A Schur complement for the spin-3/2 XXZ model on the complete graph of five sites

The bonds ⟨ij⟩ are 1–2, 1–3, 1–4, 1–5, 2–3, 2–4, 2–5, 3–4, 3–5, 4–5. H = Σ J [Δ SᵢᶻSⱼᶻ − SᵢˣSⱼˣ − SᵢʸSⱼʸ], in the sector whose total Sᶻ is N below its maximum. Enclose the lowest eigenvalue E₀ for
  (a) N = 7; J = 4; Δ = 1
  (b) N = 7; J = 4; Δ = −2
  (c) N = 7; J = 4; Δ = 0

Bounds, including intermediate ones, are rounded outwards (lower ones down, upper ones up). Percentages come from the rounded numbers as printed.

(a) Label each site by its number m of steps down from Sᶻ = 3/2, and write each coefficient as ψ times the root of the product of the binomial coefficients C(3, m). No off-diagonal element is positive, so by Perron–Frobenius some ground state is nonnegative and has every symmetry. Up to the site permutations (1 2 3 4 5) and (1 2), the amplitudes (with their weights) are ψ₁ on 33100 (90), ψ₂ on 32200 (270), ψ₃ on 32110 (1620), ψ₄ on 31111 (405), ψ₅ on 22210 (1620), ψ₆ on 22111 (2430). The weight w counts the configurations that share an amplitude, times that product. H is symmetric for the squared norm Σ wψ², and ⟨H⟩ = Σ wψ(Hψ)/Σ wψ². On the amplitudes, H acts as
  (Hψ)₁ = −30ψ₁ − 24ψ₂ − 72ψ₃
  (Hψ)₂ = −8ψ₁ − 26ψ₂ − 48ψ₃ − 36ψ₅
  (Hψ)₃ = −4ψ₁ − 8ψ₂ − 44ψ₃ − 12ψ₄ − 24ψ₅ − 18ψ₆
  (Hψ)₄ = −48ψ₃ − 6ψ₄ − 48ψ₆
  (Hψ)₅ = −6ψ₂ − 24ψ₃ − 36ψ₅ − 36ψ₆
  (Hψ)₆ = −12ψ₃ − 8ψ₄ − 24ψ₅ − 50ψ₆

Single out ψ₆, which has the lowest diagonal entry. Call its index a, and write Hₐₖ for the coefficient of ψₖ in (Hψ)ₐ. The block Q of the other amplitudes has no positive off-diagonal element. So for any positive vector u, it exceeds the diagonal matrix of the ratios dₖ = (Qu)ₖ/uₖ by a sum of squares. Eliminating those amplitudes then proves H ≥ E, if E is below every dₖ and Σₖ HₐₖHₖₐ/(dₖ − E) ≤ Hₐₐ − E. With u = (39, 33, 28, 25, 24) the ratios are −102, −1126/11, −632/7, −1494/25, −289/4, and E = −103.29 passes:
  216/(−632/7 + 103.29) + 384/(−1494/25 + 103.29) + 864/(−289/4 + 103.29) ≤ 53.2665 ≤ −50 + 103.29 = 53.29.

For an upper bound, ψ = (9, 8, 7, 6, 6, 5) has Hψ = (−966, −832, −714, −612, −612, −526) and ⟨H⟩ = (−782460 − 1797120 − 8096760 − 1487160 − 5948640 − 6390900)/(7290 + 17280 + 79380 + 14580 + 58320 + 60750) = −5672/55 ≤ −103.1272. Second-order perturbation theory, Hₐₐ − Σₖ HₐₖHₖₐ/(Hₖₖ − Hₐₐ), gives −50 − 36 − 96/11 − 432/7 ≈ −156.442, provably too low.

Hence −103.29 ≤ E₀ ≤ −103.1272, a gap of 0.19% of the trial energy's depth below the best unsymmetrized configuration (at −18). Numerically (uncertified) E₀ ≈ −103.1567, so the lower bound has 82% of the slack.

(b) Now
  (Hψ)₁ = 24ψ₁ − 24ψ₂ − 72ψ₃
  (Hψ)₂ = −8ψ₁ + 16ψ₂ − 48ψ₃ − 36ψ₅
  (Hψ)₃ = −4ψ₁ − 8ψ₂ − 14ψ₃ − 12ψ₄ − 24ψ₅ − 18ψ₆
  (Hψ)₄ = −48ψ₃ + 12ψ₄ − 48ψ₆
  (Hψ)₅ = −6ψ₂ − 24ψ₃ − 18ψ₅ − 36ψ₆
  (Hψ)₆ = −12ψ₃ − 8ψ₄ − 24ψ₅ − 44ψ₆

Single out ψ₆. With u = (1, …, 1) the ratios are −72, −76, −62, −36, −48, and E = −84.86 passes:
  216/(−62 + 84.86) + 384/(−36 + 84.86) + 864/(−48 + 84.86) ≤ 40.7481 ≤ −44 + 84.86 = 40.86.

With u = (25, 27, 28, 30, 30) the ratios are −2064/25, −2192/27, −447/7, −164/5, −229/5, and E = −84.38 passes:
  216/(−447/7 + 84.38) + 384/(−164/5 + 84.38) + 864/(−229/5 + 84.38) ≤ 40.3647 ≤ −44 + 84.38 = 40.38.

For an upper bound, ψ = (7, 7, 8, 8, 8, 9) has Hψ = (−576, −616, −646, −720, −702, −748) and ⟨H⟩ = (−362880 − 1164240 − 8372160 − 2332800 − 9097920 − 16358760)/(4410 + 13230 + 103680 + 25920 + 103680 + 196830) ≤ −84.1736. Second-order perturbation theory gives −44 − 36/5 − 48/7 − 432/13 ≈ −91.288, provably too low.

Hence −84.38 ≤ E₀ ≤ −84.1736, a gap of 0.23% of the trial energy's depth below the best unsymmetrized configuration (at 4). Numerically E₀ ≈ −84.2521, so the lower bound has 62% of the slack.

(c) Now
  (Hψ)₁ = −12ψ₁ − 24ψ₂ − 72ψ₃
  (Hψ)₂ = −8ψ₁ − 12ψ₂ − 48ψ₃ − 36ψ₅
  (Hψ)₃ = −4ψ₁ − 8ψ₂ − 34ψ₃ − 12ψ₄ − 24ψ₅ − 18ψ₆
  (Hψ)₄ = −48ψ₃ − 48ψ₆
  (Hψ)₅ = −6ψ₂ − 24ψ₃ − 30ψ₅ − 36ψ₆
  (Hψ)₆ = −12ψ₃ − 8ψ₄ − 24ψ₅ − 48ψ₆

Single out ψ₆. With u = (12, 11, 10, 9, 9) the ratios are −94, −1032/11, −80, −160/3, −64, and E = −96.53 passes:
  216/(−80 + 96.53) + 384/(−160/3 + 96.53) + 864/(−64 + 96.53) ≤ 48.5169 ≤ −48 + 96.53 = 48.53.

With u = (34, 32, 29, 27, 27) the ratios are −96, −755/8, −2350/29, −464/9, −566/9, and E = −96.41 passes:
  216/(−2350/29 + 96.41) + 384/(−464/9 + 96.41) + 864/(−566/9 + 96.41) ≤ 48.3842 ≤ −48 + 96.41 = 48.41.

For an upper bound, ψ = (10, 10, 9, 8, 8, 8) has Hψ = (−1008, −920, −858, −816, −804, −748) and ⟨H⟩ = (−907200 − 2484000 − 12509640 − 2643840 − 10419840 − 14541120)/(9000 + 27000 + 131220 + 25920 + 103680 + 155520) ≤ −96.1790. Second-order perturbation theory gives −48 − 108/7 − 8 − 48 ≈ −119.429, provably too low.

Hence −96.41 ≤ E₀ ≤ −96.1790, a gap of 0.24% of the trial energy's depth below the best unsymmetrized configuration (at 0). Numerically E₀ ≈ −96.2761, so the lower bound has 58% of the slack.